Bottom of the lowest band, from local energies, in a hexagonal lattice with plane group p3m1

A particle in the infinite continuum has H = −∇² + V, where

V = −0.2 C₁ + 0.3 C₂ − 0.2 C₃ − 0.1 C₄
C₁ = cos x + cos y + cos(x − y)
C₂ = sin x − sin y − sin(x − y)
C₃ = cos(2x − y) + cos(x − 2y) + cos(x + y)
C₄ = sin 2x − sin 2y − sin(2x − 2y)

The coordinates are the phases bᵢ·r of the cell's reciprocal basis, so ∇² = ∂x² + ∂x∂y + ∂y², with energies in units of ħ²b₁²/2m. Reciprocal vectors G = (h, j) have integer entries, and |G|² = h² + hj + j². Bound the least energy E₀, which is measured from V's mean.

Bounds are rounded outwards (lower ones down, upper ones up). Percentages come from the printed numbers.

Term by term V ≥ −(0.2×3 + 0.3×3 + 0.2×3 + 0.1×3) = −2.4, and subdividing the cell proves V ≥ v = −1.34. To improve on E₀ ≥ −1.34, write H = (∇ + ∇S)†·(∇ + ∇S) + ε, with S real and periodic. Here ε = V + ∇²S − |∇S|² is the local energy of exp(−S). The first term is nonnegative and annihilates exp(−S), so min ε ≤ E₀ ≤ max ε (Barta).

Build S from C₁, C₂, C₃ and C₄. Each symmetrized wave C below has −∇²C = tC, so its coefficient in ∇Cᵢ·∇Cⱼ is that in CᵢCⱼ times (tᵢ + tⱼ − t)/2.

wave | t | size at most
C₁ | 1 | 3
C₂ | 1 | 3
C₃ | 3 | 3
C₄ | 4 | 3
C₅ = cos 2x + cos 2y + cos(2x − 2y) | 4 | 3
C₆ = cos(3x − 2y) + cos(3x − y) + cos(2x − 3y) + cos(2x + y) + cos(x − 3y) + cos(x + 2y) | 7 | 6
C₇ = sin(3x − 2y) − sin(3x − y) + sin(2x − 3y) − sin(2x + y) − sin(x − 3y) + sin(x + 2y) | 7 | 6
C₈ = cos 3x + cos 3y + cos(3x − 3y) | 9 | 3
C₉ = sin 3x − sin 3y − sin(3x − 3y) | 9 | 3
C₁₀ = cos(4x − 2y) + cos(2x − 4y) + cos(2x + 2y) | 12 | 3
C₁₁ = sin(4x − 3y) − sin(4x − y) + sin(3x − 4y) − sin(3x + y) − sin(x − 4y) + sin(x + 3y) | 13 | 6
C₁₂ = cos 4x + cos 4y + cos(4x − 4y) | 16 | 3

C₁² = 3/2 + C₁ + C₃ + (1/2) C₅, so |∇C₁|² = 3/2 + (1/2) C₁ − (1/2) C₃ − (1/2) C₅
C₁C₂ = −C₂ + (1/2) C₄, so ∇C₁·∇C₂ = −(1/2) C₂ − (1/2) C₄
C₁C₃ = C₁ + C₅ + (1/2) C₆, so ∇C₁·∇C₃ = (3/2) C₁ − (3/4) C₆
C₁C₄ = (1/2) C₂ − (1/2) C₇ + (1/2) C₉, so ∇C₁·∇C₄ = C₂ + (1/2) C₇ − C₉
C₂² = 3/2 − C₁ + C₃ − (1/2) C₅, so |∇C₂|² = 3/2 − (1/2) C₁ − (1/2) C₃ + (1/2) C₅
C₂C₃ = C₂ − C₄ − (1/2) C₇, so ∇C₂·∇C₃ = (3/2) C₂ + (3/4) C₇
C₂C₄ = (1/2) C₁ − C₃ + (1/2) C₆ − (1/2) C₈, so ∇C₂·∇C₄ = C₁ − C₃ − (1/2) C₆ + C₈
C₃² = 3/2 + C₃ + C₈ + (1/2) C₁₀, so |∇C₃|² = 9/2 + (3/2) C₃ − (3/2) C₈ − (3/2) C₁₀
C₃C₄ = −C₂ + (1/2) C₇ − (1/2) C₁₁, so ∇C₃·∇C₄ = −3 C₂ + (3/2) C₁₁
C₄² = 3/2 − C₅ + C₁₀ − (1/2) C₁₂, so |∇C₄|² = 6 − 2 C₅ − 2 C₁₀ + 2 C₁₂

For S = s₁C₁ + s₂C₂ + s₃C₃ + s₄C₄, ε has mean −1.5 s₁² − 1.5 s₂² − 4.5 s₃² − 6 s₄², and its terms include C₁ times −0.2 − s₁ − 0.5 s₁² − 3 s₁s₃ + 0.5 s₂² − 2 s₂s₄, C₂ times 0.3 − s₂ + s₁s₂ − 2 s₁s₄ − 3 s₂s₃ + 6 s₃s₄, C₃ times −0.2 − 3 s₃ + 0.5 s₁² + 0.5 s₂² + 2 s₂s₄ − 1.5 s₃² and C₄ times −0.1 − 4 s₄ + s₁s₂.

The coefficients −0.2, 0.3, −1/15 and −0.025 would make ∇²S cancel V. Tuned for a term-by-term estimate, S = −0.18 C₁ + 0.28 C₂ − 0.045 C₃ − 0.038 C₄ gives
ε = −0.1839765 − 0.00002 C₁ + 0.00398 C₂ − 0.0339175 C₃ + 0.0016 C₄ − 0.020112 C₅ + 0.00151 C₆ + 0.01206 C₇ + 0.0243175 C₈ + 0.01368 C₉ + 0.0059255 C₁₀ − 0.00513 C₁₁ − 0.002888 C₁₂.
The waves add up to at most 0.4316 in size, so E₀ ≥ −0.616.

Tuned for the true minimum, S = −0.14 C₁ + 0.24 C₂ − 0.055 C₃ − 0.028 C₄ gives
ε = −0.1341165 − 0.05066 C₁ + 0.0674 C₂ − 0.0143775 C₃ − 0.0216 C₄ − 0.017432 C₅ + 0.00483 C₆ + 0.01588 C₇ + 0.0179775 C₈ + 0.00784 C₉ + 0.0061055 C₁₀ − 0.00462 C₁₁ − 0.001568 C₁₂.
Subdivision proves −0.317 ≤ ε ≤ 0.11 everywhere.

Since min ε is concave in S, it can be maximized numerically, and then proved by subdivision. The listed waves join S in order of their terms' sizes in the last ε above. The shortfall is measured from the upper end of −0.19906 ≤ E₀ ≤ −0.19905, which Ritz's method and a Schur complement give in 501 fully symmetric functions (the ground state is positive, so it has that symmetry).

waves in S | rounded coefficients of C₁, C₂, C₃, C₄ | E₀ ≥ | relative shortfall | time
C₁, C₂, C₃ and C₄ | −0.14, 0.24, −0.055, −0.028 | −0.315 | 58% | 18 ms
+ C₇, C₈ | −0.17, 0.25, −0.062, −0.032 | −0.248 | 25% | 13 ms
+ C₅, C₆, C₁₁ | −0.18, 0.27, −0.056, −0.034 | −0.219 | 10% | 53 ms
+ C₉, C₁₀, C₁₂ | −0.19, 0.29, −0.053, −0.037 | −0.2084 | 4.7% | 47 ms
+ 12 more from the previous row's ε | −0.19, 0.28, −0.056, −0.037 | −0.2033 | 2.1% | 0.3 s
+ 24 more from the previous row's ε | −0.19, 0.28, −0.055, −0.037 | −0.2019 | 1.4% | 1.9 s

Second-order perturbation theory gives −0.2²×(3/2)/1 − 0.3²×(3/2)/1 − 0.2²×(3/2)/3 − 0.1²×(3/2)/4 ≈ −0.2188, which is provably too low, by about 9.9% of |E₀|.

Scale V by λ, and compare the first row's bound and relative shortfall with those of the Schur complement on the 6 functions of least t, which lowers λV among the rest to a floor proved afresh for each λ. Barta's bounds use the unrounded coefficients.

λ | E₀ at most | floor of λV | rounded coefficients in S | Barta | Schur
0.25 | −0.01352028 | −0.335 | −0.047, 0.078, −0.016, −0.0072 | −0.0216 (60%) | −0.01352041 (0.00096%)
1 | −0.19905 | −1.34 | −0.14, 0.24, −0.055, −0.028 | −0.315 (58%) | −0.19921 (0.080%)
4 | −2.15 | −5.36 | −0.099, 0.29, −0.23, −0.053 | −2.58 (20%) | −2.32 (7.9%)
16 | −14.53 | −21.5 | 0.82, 0.12, −0.76, 0.15 | −14.92 (2.7%) | −19.6 (35%)

Barta's bound is the higher only at λ = 16.